The band edge of a layered potential

(a) A particle on the line has H = −d²/dx² + V (ħ²/2m = 1). V is periodic, and each period has layers of widths w = (1/4, 1/4, 1/2) and heights h = (0, 2, 8). Enclose the bottom E₀ of the spectrum.
(b) As in (a), with h = (0, 6, 8).

Bounds are rounded outwards (lower ones down, upper ones up), the free gap is rounded down, and the rank-one test's sum is rounded up. Percentages come from the rounded numbers as printed.

(a) The bottom belongs to a periodic function, and H ≥ V + W′ − W² for any W. The mean of V is μ = (1/2 + 4) = 9/2, an upper bound. With W′ = μ − V, W passes the interfaces at 0, 9/8, 7/4, 0 plus a constant, so centring it gives E₀ ≥ 9/2 − (7/8)² = 239/64 > 3.73437.

On one period −d²/dx² ≥ Δ(1 − |1⟩⟨1|), with Δ ≤ 4π²/(Σw)², the free gap, and |1⟩ the normalized constant. By Cauchy–Schwarz, H ≥ E if E < Δ and Σw/(h + Δ − E) ≤ Σw/Δ. Here 4π² > 39 = Δ, and E = 25/6 passes the rank-one test: 3/418 + 3/442 + 3/257 ≤ 0.0256376 ≤ 1/39. So E₀ ≥ 25/6 > 4.16666.

For an upper bound let g be periodic with mean zero and g″ = V − μ, so that ∫Vg = −∫g′². At depth t in each layer, the first-order correction is
  g = 1/64 + 15t/16 − 9t²/4: ∫g′² = 63/1024, ∫g² = 337/163840
  g = 7/64 − 3t/16 − 5t²/4: ∫g′² = 217/3072, ∫g² = 121/98304
  g = −1/64 − 13t/16 + 7t²/4: ∫g′² = 199/1536, ∫g² = 397/122880
In all ∫g′² = 67/256, ∫g² = 267/40960 and ∫(V − μ)g² = −21/20480. So 1 + g gives E₀ ≤ 9/2 + (−67/256 − 21/20480)/(1 + 267/40960) < 4.23896.

So 4.16666 ≤ E₀ ≤ 4.23896, a gap of 28% of the depth below V's mean (0.261). Numerically (uncertified) E₀ ≈ 4.238818. On the same scale the lower bounds 3.73437 and 4.16666 miss it by 193% and 28%, and the upper bounds 4.50000 and 4.23896 by 100% and 0.054%.

(b) The mean of V is μ = (3/2 + 4) = 11/2, an upper bound. With W′ = μ − V, W passes the interfaces at 0, 11/8, 5/4, 0 plus a constant, so centring it gives E₀ ≥ 11/2 − (11/16)² = 1287/256 > 5.0273.

Here 4π² > 39 = Δ, and E = 26/5 passes the rank-one test: 5/676 + 5/796 + 5/418 ≤ 0.0256396 ≤ 1/39. So E₀ ≥ 26/5 = 5.2.

At depth t in each layer, the first-order correction is
  g = 3/64 + 13t/16 − 11t²/4: ∫g′² = 133/3072, ∫g² = 1051/491520
  g = 5/64 − 9t/16 + t²/4: ∫g′² = 193/3072, ∫g² = 181/491520
  g = −3/64 − 7t/16 + 5t²/4: ∫g′² = 127/1536, ∫g² = 49/24576
In all ∫g′² = 145/768, ∫g² = 553/122880 and ∫(V − μ)g² = −27/4096. So 1 + g gives E₀ ≤ 11/2 + (−145/768 − 27/4096)/(1 + 553/122880) < 5.3055.

So 5.2000 ≤ E₀ ≤ 5.3055, a gap of 54% of the depth below V's mean (0.195). Numerically (uncertified) E₀ ≈ 5.30516. On the same scale the lower bounds 5.0273 and 5.2000 miss it by 142% and 54%, and the upper bounds 5.5000 and 5.3055 by 100% and 0.17%.